A donor with 37 nuclei, in a field

An electron spin 1/2 has H = 100 Sᶻ + Σ A S·I (model values, MHz) with 1 × ³¹P (I = 1/2, A = 30), 12 × ²⁹Si (I = 1/2, A = 12) and 24 × ²⁹Si (I = 1/2, A = 2). Bound the lowest energy E at M = Sᶻ + Σ Iᶻ = −11, 0 and 6.

Bounds are rounded outwards (lower ones down, upper ones up), and the pieces' minima and the coefficients in Hψ/ψ are rounded down. Gains and percentages come from the printed bounds.

A star of bonds has no sign problem, so by Perron–Frobenius each group's total spin K is maximal in the lowest state, K = (1/2, 6, 12). Give each a piece A S·K + βSᶻ − μm, with m = Sᶻ + Kᶻ. These sum to H − μM if Σβ = 100 + 2μ, and then E ≥ μM + the sum of their minima. Their lower Breit–Rabi levels are −A/4 − μm − ½√(A²(K+½)² + 2Aβm + β²), or AK/2 ± β/2 − μm in the stretched states m = ±(K+½). With μ = 0, β = (70, 30, 0) gives E ≥ −45.579 − 55.307 − 13.000 = −113.886 at every M.

Barta's bound is E ≥ min Hψ/ψ for any ψ > 0, with the off-diagonal elements made negative. View a group as 2K qubits with n up, and take ψ = Π zⁿ. To the diagonal energy, flip-flops add −Σ|A|z(2K − n)/2 with the electron up, and −Σ|A|n/(2z) with it down.

M = −11. The basis state Sᶻ = −1/2, Kᶻ = (1/2, 1, −12) gives E ≤ −(100 + 30×1/2 + 12×1 − 2×12)/2 = −51.5. With μ = −3 the minima are:
  A = 30, β = 20, at m = 0: −7.5 − ½√(30² + 20²) ≥ −25.528
  A = 12, β = 45, at m = −1/2: −3 − 1.5 − ½√(78² − 540 + 45²) ≥ −48.000
  A = 2, β = 29, at m = −23/2: −0.5 − 34.5 − ½√(25² − 1334 + 29²) ≥ −40.745
So E ≥ −25.528 − 48.000 − 40.745 + 33 = −81.273. With z = (1.4, 1.1, 0.095), Hψ/ψ is at least:
  electron up, Σn = 7: −107.98 + 36n₁ + 12.6n₂ + 1.095n₃, least at (0, 0, 7): −100.315
  electron down, Σn = 8: 5.5 − 25.715n₁ − 11.455n₂ − 11.527n₃, least at (1, 0, 7): −100.904
So E ≥ −100.904 by Barta. Diagonalizing 32 states certifies [−69.9515, −69.9514], with ⟨Kᶻ⟩ ≈ (0.29, 0.78, −11.73).

M = 0. The basis state Sᶻ = −1/2, Kᶻ = (1/2, 6, −6) gives E ≤ −(100 + 30×1/2 + 12×6 − 2×6)/2 = −87.5. With μ = −1.1 the minima are:
  A = 30, β = 40, at m = 0: −7.5 − ½√(30² + 40²) ≥ −32.500
  A = 12, β = 16.8, at m = 11/2: −3 + 6.05 − ½√(78² + 2217.6 + 16.8²) ≥ −43.275
  A = 2, β = 41, at m = −11/2: −0.5 − 6.05 − ½√(25² − 902 + 41²) ≥ −25.285
So E ≥ −32.500 − 43.275 − 25.285 = −101.06. With z = (1.67, 1.67, 1.67), Hψ/ψ is at least:
  electron up, Σn = 18: −190.87 + 40.05n₁ + 16.02n₂ + 2.67n₃, least at (0, 0, 18): −142.81
  electron down, Σn = 19: 5.5 − 23.983n₁ − 9.593n₂ − 1.599n₃, least at (1, 12, 6): −143.193
So E ≥ −143.193 by Barta. Diagonalizing 52 states certifies [−92.931, −92.930], with ⟨Kᶻ⟩ ≈ (0.47, 5.61, −5.62).

M = 6. The basis state Sᶻ = −1/2, Kᶻ = (1/2, 6, 0) gives E ≤ −(100 + 30×1/2 + 12×6)/2 = −93.5. With μ = −0.84 the minima are:
  A = 30, β = 47, at m = 0: −7.5 − ½√(30² + 47²) ≥ −35.380
  A = 12, β = 12.32, at m = 11/2: −3 + 4.62 − ½√(78² + 1626.24 + 12.32²) ≥ −42.715
  A = 2, β = 39, at m = 1/2: −0.5 + 0.42 − ½√(25² + 78 + 39²) ≥ −23.660
So E ≥ −35.380 − 42.715 − 23.660 − 5.04 = −106.795. With z = (1.8, 1.8, 16), Hψ/ψ is at least:
  electron up, Σn = 24: −546.1 + 42n₁ + 16.8n₂ + 17n₃, least at (0, 12, 12): −140.5
  electron down, Σn = 25: 5.5 − 23.334n₁ − 9.334n₂ − 1.063n₃, least at (1, 12, 12): −142.598
So E ≥ −142.598 by Barta. Diagonalizing 51 states certifies [−98.817, −98.816], with ⟨Kᶻ⟩ ≈ (0.47, 5.68, 0.31).

Each bound's distance from the upper end of E's enclosure, relative to that end's gain below the basis state. The last two bounds optimize a log ψ that is quadratic in the n's:
M | gain | pieces | Barta | quadratic, lower | quadratic, upper
−11 | 18.4514 | 61% | 168% | −70.38 (2.3%) | −69.9461 (0.029%)
0 | 5.43 | 150% | 926% | −96.47 (65%) | −92.832 (1.8%)
6 | 5.316 | 150% | 824% | −102.07 (61%) | −98.747 (1.3%)